Ground state of 17 particles with the Yukawa repulsion exp(−3r)/r in a 2D harmonic trap

17 identical classical particles move in 2 dimensions, each with the energy U = ρ²/2 at distance ρ from the centre. Each of the 136 pairs adds v = exp(−3r)/r, with r the straight-line distance. Enclose the lowest energy E₀ over all configurations.

Bounds, including the cost of any other n, are rounded outwards (lower ones down, upper ones up). Gaps come from the printed bounds.

The tangent in r² at r = 1.25 gives v ≥ 0.063497 − 0.028598r² (rounded outwards). As Σ_pairs r² ≤ 17 Σρ², each particle is left with U − 0.486166ρ² ≥ 0, and E₀ ≥ 8.63. A regular 17-gon at ρ = 1.27 has the distances 0.467, 0.918, 1.337, 1.711, 2.027, 2.274, 2.443, 2.529. Unrounded, they give v = 0.528, 0.0695, 0.0135, 0.00345, 0.00113, 0.000480, 0.000269, 0.000200, with U = 0.8065, so E₀ ≤ 24.20.

The best of 600 numerical descents (2 mirror lines), with its particles grouped by ρ, and with distances and energies from the unrounded positions:
particles | ρ | azimuths φ (°) | nearest r | ΣU | Σv within
1 | 0 | – | 0.688 | 0 | 0
6 | 0.69 | 30 90 150 210 270 330 | 0.686 | 1.4311 | 1.2675
10 | 1.29 to 1.38 | 0 36 71 109 144 180 216 251 289 324 | 0.69 to 0.78 | 8.9781 | 1.0693
Pairs between rows add 1.0941 (1 with 2), 0.1353 (1 with 3), 2.5015 (2 with 3). The total, verified and rounded up, gives E₀ ≤ 16.477.

Let K(x, x′) = Σ_m K_m(ρ, ρ′) cos m(φ − φ′). If each K_m is a positive semidefinite form in a few functions of ρ, then Σ_ij K, with i = j included, is a sum of squares. Subtracting it and sharing the one-body terms among the pairs gives E₀ ≥ 136 min [v − 2K(x, x′) + W(x) + W(x′)] with W = [U − K(x, x)]/16. With functions adapted to the trial configuration above, a semidefinite program picks K at sampled positions, and the minimum is then bounded rigorously on small cells, and far out by the growth of U. Its dual, the relaxed optimum, is a pair distribution that no configuration need have. The table gives its (uncertified) particle count and mean ρ in zones cut midway between the rows above. Gaps are relative to 17a|v′(a)| = 9.45, with a = 0.693 the median nearest distance.
functions for m = 0, 1, … | relaxed optimum | lower bound | gap | seconds
3 2 1 1 | 0.29 at 0.14, 12.98 at 0.76, 3.73 at 1.42 | 12.16 | 46% | 7.0
4 2 2 2 1 1 | 2.31 at 0.24, 3.04 at 0.61, 11.65 at 1.18 | 14.09 | 25% | 6.4
5 4 3 3 2 2 2 1 1 | 0.66 at 0.18, 5.9 at 0.63, 10.44 at 1.29 | 16.113 | 3.9% | 7.2
7 5 5 4 4 4 3 3 2 2 2 1 1 1 | 1 at 0.01, 5.86 at 0.69, 10.14 at 1.33 | 16.433 | 0.47% | 12
9 8 7 7 6 6 5 5 4 4 4 3 3 2 2 2 1 1 1 | 1 at ≈0, 5.8 at 0.68, 10.2 at 1.33 | 16.451 | 0.28% | 20

A harmonic costs nothing on a thin ring where its own sum vanishes. On the trial's largest row, the unrounded angles give Σ_ij cos m(φ − φ′) = 0, 0.003, 0, 0.09, 0, 0.19, 0, 0.03, 0, 98.77, 0, 0.15, 0, 1.12 for m = 1 to 14. Of the best kernel's gap of 0.026 (with shares from unrounded values), 22% is the trial's Σ_ij K, led by m = 4 (7%), m = 6 (6%) and m = 0 (4%). Passing from sampled positions to whole cells loses 39%, and the rest is pairs above the minimum.

The number n of particles with ρ < 1 is 7 in the trial and 6.8 in the best kernel's relaxed optimum. Once n is fixed, pairs with two, one or no particles there can have separate minima. For n = 7 a new kernel gives 21 × 0.123123 + 70 × 0.121318 + 45 × 0.11911 ≥ 16.437. One more kernel is made for n = 0 to 6 together and one for n = 8 to 17 together (64 s in all), and each n takes the best bound from any kernel, the earlier ones included:
n | E, at least
0 to 4 | 16.616
5 | 16.554
6 | 16.488
7 | 16.451
8 | 16.504
9 | 16.560
10 to 17 | 16.616
Every ground state thus has n = 7, and any other n costs at least 0.011 more. In all, 16.451 ≤ E₀ ≤ 16.477, a gap of 0.28% against the tangent's 83%.